Lower bounds from spin-reflection positivity for a C₁₂H₁₂ hydrocarbon with one square in the Pariser–Parr–Pople model

The molecule is C₁₂H₁₂, with the SMILES C=CC1=C(C=C)C(C=C)=C1C=C. Its 12 carbons, numbered in that order, have one π orbital each, and the 12 bonds are 1–2–3–4–5–6, 7–8–9, 10–11–12, 3–10, 4–7 and 7–10. The Hamiltonian is H = −Σ tᵢⱼhᵢⱼ + U Σ nᵢ↑nᵢ↓ + Σ Vᵢⱼ(nᵢ − 1)(nⱼ − 1), where hᵢⱼ = Σσ (c†ᵢσ cⱼσ + h.c.) hops along a bond. The hopping tᵢⱼ is 2.6 eV on 1–2, 5–6, 8–9 and 11–12, 2.2 eV on 2–3, 4–5, 7–8 and 10–11, and 2.4 eV on the other bonds, with U = 11.13 eV. The geometry is idealized as flat, with bonds of 1.4 Å, regular rings, radial bonds from the rings and 120° angles in the chains; 1–2–3–4, 7–4–5–6, 10–7–8–9 and 3–10–11–12 are trans. The last sum has each pair of atoms once. At r Å apart, Vᵢⱼ is the Mataga–Nishimoto form U/(1 + Ur/14.4) rounded to 0.01 eV, which at the shortest distances gives 5.35 eV at 1.40 Å, 4.40 eV at 1.98 Å and 3.87 eV at 2.425 Å.

E(M) is the lowest energy of this finite lattice model with 12 π electrons and Sᶻ = M, that is, with total spin at least M. We certify these energies and the spin gap.

Bounds are rounded outwards (lower ones down, upper ones up), unless marked ≈. Differences and percentages come from the printed numbers, and errors marked < are rounded up.

Atoms 1, 3, 5, 7, 9 and 11 form one sublattice, against six in the other, and we start from half the difference, M = 0. Exchange particles and holes for the down spins, with a sign on one sublattice. A state becomes a 924×924 matrix W, indexed by the occupations a of six up electrons and b of six down holes. H acts as L(W) = TW + WT + D∘W, where T is the spinless hopping, ∘ multiplies entries, and D(a, b) = ½Σᵢⱼ Vᵢⱼ(aᵢ − bᵢ)(aⱼ − bⱼ) with Vᵢᵢ = 11.13 eV. Moving one electron from atom 1 to 2 costs D = 11.13 − 5.35 = 5.78 eV. The matrix V has no eigenvalue below 4.43 eV, so the cross term −a·Vb is minus a Gram matrix.

Replacing a Hermitian W by |W| can't raise that term and changes no other, so some lowest state has W₀ ⪰ 0 (Lieb). If W ≻ 0 and L(W) ⪰ eW, then E(0) tr(W₀W) = tr(W₀L(W)) ≥ e tr(W₀W). This matrix form of Barta's bound needs only 924×924 factorizations for 853,776 amplitudes. The Hückel levels are ±5.835, ±3.406 (twice), ±2.932, ±1.897 and 0 (twice) eV. W = 1 has L(W) = 2T, so the lowest six give e ≈ 2×(−17.476) = −34.952 eV. The best determinant found gives −19.01364 eV and a converged Lanczos vector −21.49114 eV. Errors below are measured from the latter, as shares of the correlation energy between the two, 2.47750 eV.

The matrix exp(−βT) is a projected spin-density-wave state, and multiplying its entries by exp(−gD), a Jastrow factor, keeps it positive (β and g are in 1/eV). With tr W² = 1 and δ = 10⁻⁷ added to the diagonal, the largest e and the Rayleigh quotient bracket E(0) (a dash is below −100):

β | g = 0 | g = 0.02 | g = 0.05 | g = 0.07 | g = 0.1
0.15 | [−25.3, −15.5] | [−26.0, −14.6] | [−27.0, −13.1] | [−27.6, −12.1] | [−28.5, −10.6]
0.3 | [−76, −19.4] | [−30.0, −19.4] | [−23.4, −18.8] | [−24.1, −18.1] | [−25.3, −16.7]
0.4 | [–, −19.6] | [−63, −20.1] | [−23.1, −20.2] | [−23.0, −19.8] | [−24.1, −18.8]
0.7 | [–, −18.5] | [–, −19.7] | [−45, −20.89] | [−27.7, −21.15] | [−24.3, −20.88]
1.5 | [–, −17.4] | [–, −18.9] | [−71, −20.4] | [−53, −20.96] | [−42, −21.07]
3 | [–, −17.2] | [–, −18.7] | [–, −20.3] | [–, −20.87] | [−81, −21.03]

The best lower bound here, at β = 0.4 and g = 0.07, errs by 61%, and the best upper bound, at β = 0.7 and g = 0.07, by 14%. Lanczos vectors grown from W = 1 needn't be positive, so δ is tuned for their lower bounds.

steps | least eigenvalue of W | δ | E(0) ≥ | error | E(0) ≤ | error
4 | −0.03 | 0.1 | −27.63 | 248% | −17.308 | 169%
8 | −0.009 | 0.1 | −24.39 | 117% | −20.988 | 20%
12 | −0.008 | 0.1 | −27.03 | 224% | −21.448 | 1.7%
16 | −3×10⁻⁴ | 0.003 | −23.02 | 62% | −21.4897 | 0.058%
24 | −5×10⁻⁶ | 10⁻⁴ | −21.584 | 3.7% | −21.49114 | <0.0005%

After 73 Lanczos steps, W's eigenvalues begin 0.601, 0.601, 0.170, 0.170 and 0.146. With δ = 10⁻⁹ it proves −21.49115 ≤ E(0) ≤ −21.49114 eV, in 11 s. Other sectors go the same way.

M | size of W | free electrons | E(M) ≥ | E(M) ≤ | E(M) − E(M − 1)
0 | 924 | −34.952 | −21.4912 | −21.4911 | –
1 | 792 | −34.952 | −21.1307 | −21.1306 | [0.3604, 0.3606]
2 | 495 | −31.158 | −18.5285 | −18.5284 | [2.6021, 2.6023]
3 | 220 | −25.294 | −14.9565 | −14.9564 | [3.5719, 3.5721]
4 | 66 | −18.482 | −11.1223 | −11.1222 | [3.8341, 3.8343]
5 | 12 | −11.670 | −7.1214 | −7.1213 | [4.0008, 4.0010]
6 | 1 | 0.000 | 0.0000 | 0.0000 | [7.1213, 7.1214]

So the ground state is a singlet, and the lowest state of higher spin is 0.3604 to 0.3606 eV above it, against 0.000 eV for free electrons.